The 4sσ level of Be³⁺ beside an antiproton at R = 5 bohr

An electron in ℝ³ has H = −½Δ − 4/r_A + 1/r_B in atomic units, with A and B fixed 5 apart. In ξ = (r_A+r_B)/5 and η = (r_B−r_A)/5, 4sσ has axial angular momentum m = 0, 3 nodes in ξ and no node in η. We enclose the 4sσ eigenvalue E.

Bounds are rounded outwards (lower ones down, upper ones up). Gaps and percentages come from the printed numbers, unless stated otherwise.

At R = 0 the level is the 4s state of charge 3, at −9/32. At large R, 4sσ becomes A's n = 4 parabolic state with n₁ = 3, n₂ = 0, at −1/2.

With E = −(2/25)p², 2r_Ar_B(H−E) splits into
X = −∂(ξ²−1)∂ + p²(ξ²−1) − 15ξ on ξ > 1 and Y = −∂(1−η²)∂ + p²(1−η²) − 25η on |η| < 1.
Let α be X's fourth eigenvalue, and β Y's lowest. Both grow with p, and they cancel at the p of 4sσ. So any p and λ with α ≥ λ ≥ −β prove E ≥ −(2/25)p², and the reverse inequalities prove the reverse.

For a lower bound take p = 2.24 and λ = 17.5, and put ν = 15/2p = 375/112 and x = 4.48(ξ−1). Expand in Laguerre functions, f = e^(−x/2) Σ cₖLₖ(x). X is the diagonal 8.96(k+1/2) − ν(ν−1) − 15, plus D†D with D = x d/dx + x/2 − 263/112. D†D is a sum of squares that link neighbouring k. Dropping the squares that reach k ≥ 5 can only lower X − 17.5. It leaves a diagonal tail ≥ 8.91 and this form, exact in the proof and rounded here:
−35.88c₀² − 26.92c₁² − 17.96c₂² − 9.002c₃² − 0.04232c₄² + (2.348c₀ + c₁)² + (1.348c₁ + 2c₂)² + (0.3482c₂ + 3c₃)² + (−0.6518c₃ + 4c₄)².
Gaussian elimination, here and below on the exact form, gives the pivots −30.4 (c₀), −23.9 (c₁), −13.5 (c₂), 0.503 (c₃), 2.45 (c₄). Each negative one counts an eigenvalue under λ, and with 3 negative pivots, α ≥ 17.5.

On series Σ (2l+1)uₗPₗ(η) of Legendre polynomials, Y + 17.5 has the form Σ [(2l+1)(l²+l−7.5)uₗ² + 25(l+1)(uₗ−uₗ₊₁)² + 5.0176(l+1)(l+2)(uₗ−uₗ₊₂)²/(2l+3)]. Dropping the squares that reach l ≥ 6 leaves a tail ≥ 34.5 and this symmetric 6×6 band matrix:
l | diagonal | to l+1 | to l+2 | pivot
0 | 20.85 | −25 | −3.345 | 20.8
1 | 64.52 | −50 | −6.021 | 34.5
2 | 129.4 | −75 | −8.602 | 44.4
3 | 223.7 | −100 | −11.15 | 62.3
4 | 346.1 | −125 | – | 127
5 | 383.7 | – | – | 214
With no negative pivot, β ≥ −17.5 and E ≥ −(2/25)(2.24)² ≥ −0.4015.

For an upper bound keep every square, but set the coefficients with k ≥ 5 or l ≥ 6 to zero, which can only raise α and β. At p = 2.22, λ = 17.25 and ν = 125/37, X − 17.25 gives
−35.85c₀² − 26.97c₁² − 18.09c₂² − 9.205c₃² − 0.3251c₄² + (2.378c₀ + c₁)² + (1.378c₁ + 2c₂)² + (0.3784c₂ + 3c₃)² + (−0.6216c₃ + 4c₄)² + (−1.622c₄)²,
with pivots −30.2 (c₀), −23.9 (c₁), −13.6 (c₂), 0.276 (c₃), −4.10 (c₄), so α < 17.25. Y + 17.25 gives Σ [(2l+1)(l²+l−7.75)uₗ² + 25(l+1)(uₗ−uₗ₊₁)² + 4.9284(l+1)(l+2)(uₗ−uₗ₊₂)²/(2l+3)], which is about −43 at (u₀, u₁, u₂, u₃, u₄, u₅) = (29, 22, 13, 6, 2, 1). So β < −17.25 and E < −0.3942.

Keeping N Laguerre and L Legendre terms, and tuning p, gives these bounds on E. The spreads are the distances between the two bounds on α, and on β, at the true p.
N | L | α spread | β spread | lower | upper | gap/(−E) | time
0 | 0 | – | – | −0.770 | none | – | 4 ms
5 | 2 | 0.06 | 13 | −0.510 | −0.310 | 50% | 7 ms
5 | 4 | 0.06 | 2 | −0.424 | −0.389 | 8.8% | 6 ms
5 | 6 | 0.06 | 0.05 | −0.3976 | −0.3958 | 0.45% | 7 ms
6 | 8 | 0.008 | 0.0003 | −0.39660 | −0.39647 | 0.033% | 7 ms
8 | 8 | 0.0002 | 0.0003 | −0.3965460 | −0.3965394 | 0.0017% | 7 ms
10 | 10 | 4×10⁻⁶ | 5×10⁻⁷ | −0.396540950 | −0.396540878 | 1.8×10⁻⁵% | 8 ms
13 | 12 | 3×10⁻⁸ | 3×10⁻¹⁰ | −0.39654090916 | −0.39654090869 | 1.2×10⁻⁷% | 8 ms
The first row, with no squares, solves 14p + 7.5/p − 56.25/p² = 40. With long cuts but one whole group of squares omitted, the bound is −0.561 without D†D (41% too low), −0.472 without 25(1−η) (19% too low) and −0.416 without p²(1−η²) (4.9% too low).

Uncertified, the eigenfunctions of X and Y for 4sσ have ⟨ξ⟩ = 2.196, ⟨ξ²⟩ = 5.971, ⟨η⟩ = 0.876 and ⟨η²⟩ = 0.782. So ⟨1/r_A⟩ = (2/5)(2.196 + 0.876)/(5.971 − 0.782) = 0.237, ⟨1/r_B⟩ = (2/5)(2.196 − 0.876)/(5.971 − 0.782) = 0.102. Their unrounded values give ⟨−½Δ⟩ = 0.449 and, by the virial theorem, dE/dR = −0.010.

Changing the number of η nodes from 0, cuts that reach a gap of 0.01% before rounding give:
level | ξ, η nodes | p | N | L | E
4sσ | 3, 0 | 2.2 | 7 | 8 | [−0.39656, −0.39653]
5pσ | 3, 1 | 1.7 | 6 | 9 | [−0.22436, −0.22434]
6dσ | 3, 2 | 1.3 | 7 | 10 | [−0.13513, −0.13512]
7fσ | 3, 3 | 1.0 | 11 | 10 | [−0.083558, −0.083554]
8gσ | 3, 4 | 0.90 | 14 | 10 | [−0.064480, −0.064475]